22 strictly correlated electrons in a harmonic dot

In the continuous plane, 22 electrons have the angle-averaged density ρ of oscillator orbitals of unit length. By radial nodes and angular momentum, the occupations are 2 in (0, 0), 4 in (0, 1), 4 in (0, 2), 2 in (1, 0), 4 in (0, 3), 4 in (1, 1) and 2 in (0, 4). Pairs at distance d repel with w = 1/d. V is the least mean repulsion of any plan, a joint distribution of the 22 positions with density ρ.

Bounds on V are rounded outwards (lower ones down, upper ones up), and percentages come from the printed numbers unless stated otherwise.

A first bound uses only ∫r²ρ = 2·1 + 4·2 + 4·3 + 2·3 + 4·4 + 4·4 + 2·5 = 70. As Σ_{i<j} d² = 22Σ|r_i|² − |Σr_i|², the mean d² of the 231 pairs is at most (2/21)·70 ≈ 6.67, and since w is falling and convex in d², V is at least 231 times w at that d²: V ≥ 89.

Upper bounds. The mean number N(r) within r is 1, 2, … at r = 0.482, 0.673, 0.825, 0.960, 1.09, 1.20, 1.31, 1.41, 1.51, 1.60, 1.68, 1.76, 1.84, 1.93, 2.01, 2.09, 2.18, 2.29, 2.40, 2.55, 2.76. Cut ρ into 2200 thin annuli of equal weight, deal them into 100 equally likely configurations, optimize each one's angles and rotate it at random. Placing electrons at N(r) = t, 1 + t, 2 + t, … for 0 < t < 1 gives V ≤ 121.490, the zigzag t, 2 − t, 2 + t, 4 − t, 4 + t, … gives 121.412, and annealing the deal gives 121.275 (9 s).

Lower bounds. Suppose w ≥ g = u(r) + u(r′) + Σ_{l≤L} K_l(r, r′) cos lθ at all radii and mutual angles θ, where each kernel K_l is positive semidefinite. Summed over all pairs and self-pairs, its term is a sum of squared multipole moments, which average at least those of ρ (zero for l > 0). So V ≥ 21∫ρu + ½∬ρρK₀ − ½Σ∫ρK_l(r, r). A semidefinite program finds g in 22 radial splines, and interval arithmetic checks it everywhere, lowering it slightly where needed. Gaps to the best plan are relative to its repulsion:
L | unknowns | V ≥ | gap | time | g at r = r′ = 1.7
0 | 253 | 77.635 | 36% | 3 s | 0.294
1 | 506 | 101.347 | 16% | 6 s | 0.415 + 0.189 cos θ
2 | 759 | 111.331 | 8.2% | 6 s | 0.489 + 0.300 cos θ + 0.105 cos 2θ
3 | 1012 | 116.189 | 4.2% | 8 s | 0.539 + 0.375 cos θ + 0.167 cos 2θ + 0.063 cos 3θ
4 | 1265 | 118.682 | 2.1% | 9 s | 0.576 + 0.433 cos θ + 0.217 cos 2θ + 0.105 cos 3θ + 0.039 cos 4θ
6 | 1771 | 120.664 | 0.50% | 15 s | 0.625 + 0.515 cos θ + 0.285 cos 2θ + 0.162 cos 3θ + 0.088 cos 4θ + 0.043 cos 5θ + 0.016 cos 6θ
8 | 2277 | 121.125 | 0.12% | 23 s | 0.650 + 0.557 cos θ + 0.322 cos 2θ + 0.194 cos 3θ + 0.115 cos 4θ + 0.065 cos 5θ + 0.034 cos 6θ + 0.015 cos 7θ + 0.005 cos 8θ
12 | 3289 | 121.180 | 0.078% | 40 s | 0.657 + 0.569 cos θ + 0.333 cos 2θ + 0.203 cos 3θ + 0.123 cos 4θ + 0.072 cos 5θ + 0.040 cos 6θ + 0.020 cos 7θ + 0.009 cos 8θ + 0.003 cos 9θ + 0.001 cos 10θ
Terms of g under 0.0005 in size are left out.

So 121.180 ≤ V ≤ 121.275. What follows is uncertified. In the best plan, multipole fluctuations account for 2% of the unrounded gap (l = 0), 4% (l = 1), 3% (l = 2), 2% (l = 3), 3% (l = 4), 4% (l = 5) and 2% (l = 7). The rest is any other l, w − g on the plan's pairs, and discretization.

The bound's derivative approximates the Kantorovich potential v = δV/δρ; a trap −v would balance the repulsion. The last three columns are averages over the best plan, for an electron at r and for the count within r:
r | N(r) | ρ | v − v(3.2) | r² × outward force | distance to nearest neighbour | count's variance
0.22 | 0.20 | 1.3 | 8.32 | 0.02 | 0.90 | 0.2
0.38 | 0.61 | 1.4 | 8.20 | 0.13 | 0.91 | 0.2
0.81 | 2.89 | 1.4 | 7.58 | 1.25 | 0.87 | 0.4
1.1 | 5.12 | 1.2 | 6.94 | 3.11 | 0.91 | 0.7
1.4 | 7.87 | 1.1 | 6.09 | 6.01 | 0.91 | 0.6
1.6 | 10.04 | 1.1 | 5.44 | 8.98 | 0.94 | 1.3
1.8 | 12.44 | 1.1 | 4.69 | 12.67 | 0.95 | 0.5
2 | 14.91 | 0.96 | 3.89 | 16.19 | 0.98 | 2.0
2.2 | 17.16 | 0.75 | 3.10 | 18.96 | 1.0 | 0.3
2.4 | 18.99 | 0.52 | 2.34 | 20.88 | 1.1 | 0.5
2.9 | 21.39 | 0.13 | 0.746 | 22.92 | 1.3 | 0.4
3.2 | 21.83 | 0.039 | 0 | 22.97 | 1.5 | 0.1

How closely the rounded series for g follow w at r = r′ = 1.7 (rounded and not yet lowered, they can slightly exceed it):
θ | w | L = 1 | L = 2 | L = 4 | L = 12
15° | 2.253 | 0.598 | 0.870 | 1.276 | 1.706
30° | 1.136 | 0.579 | 0.801 | 1.040 | 1.131
45° | 0.769 | 0.549 | 0.701 | 0.769 | 0.767
60° | 0.588 | 0.510 | 0.587 | 0.560 | 0.589
75° | 0.483 | 0.464 | 0.476 | 0.445 | 0.483
90° | 0.416 | 0.415 | 0.384 | 0.398 | 0.415
105° | 0.371 | 0.366 | 0.320 | 0.370 | 0.370
120° | 0.340 | 0.321 | 0.287 | 0.337 | 0.340
150° | 0.304 | 0.251 | 0.282 | 0.290 | 0.305
180° | 0.294 | 0.226 | 0.294 | 0.294 | 0.296

Each program's dual is a relaxed pair distribution. In any plan 22 + 2⟨Σ_{i<j} cos lθ⟩ is a mean square, but these distributions need to keep it nonnegative only for l ≤ L:
l | L = 1 | L = 2 | L = 4 | L = 12 | plan
1 | 0.1 | 0.2 | 0.1 | 0.2 | 0.1
2 | −432 | 0.3 | 0.9 | 0.3 | 0.2
3 | 83 | −418 | 1.2 | 2.7 | 1.9
4 | 459 | 99 | 2.4 | 5 | 4
5 | −77 | 60 | −363 | 1.4 | 1.7
6 | −387 | 421 | 121 | 4 | 4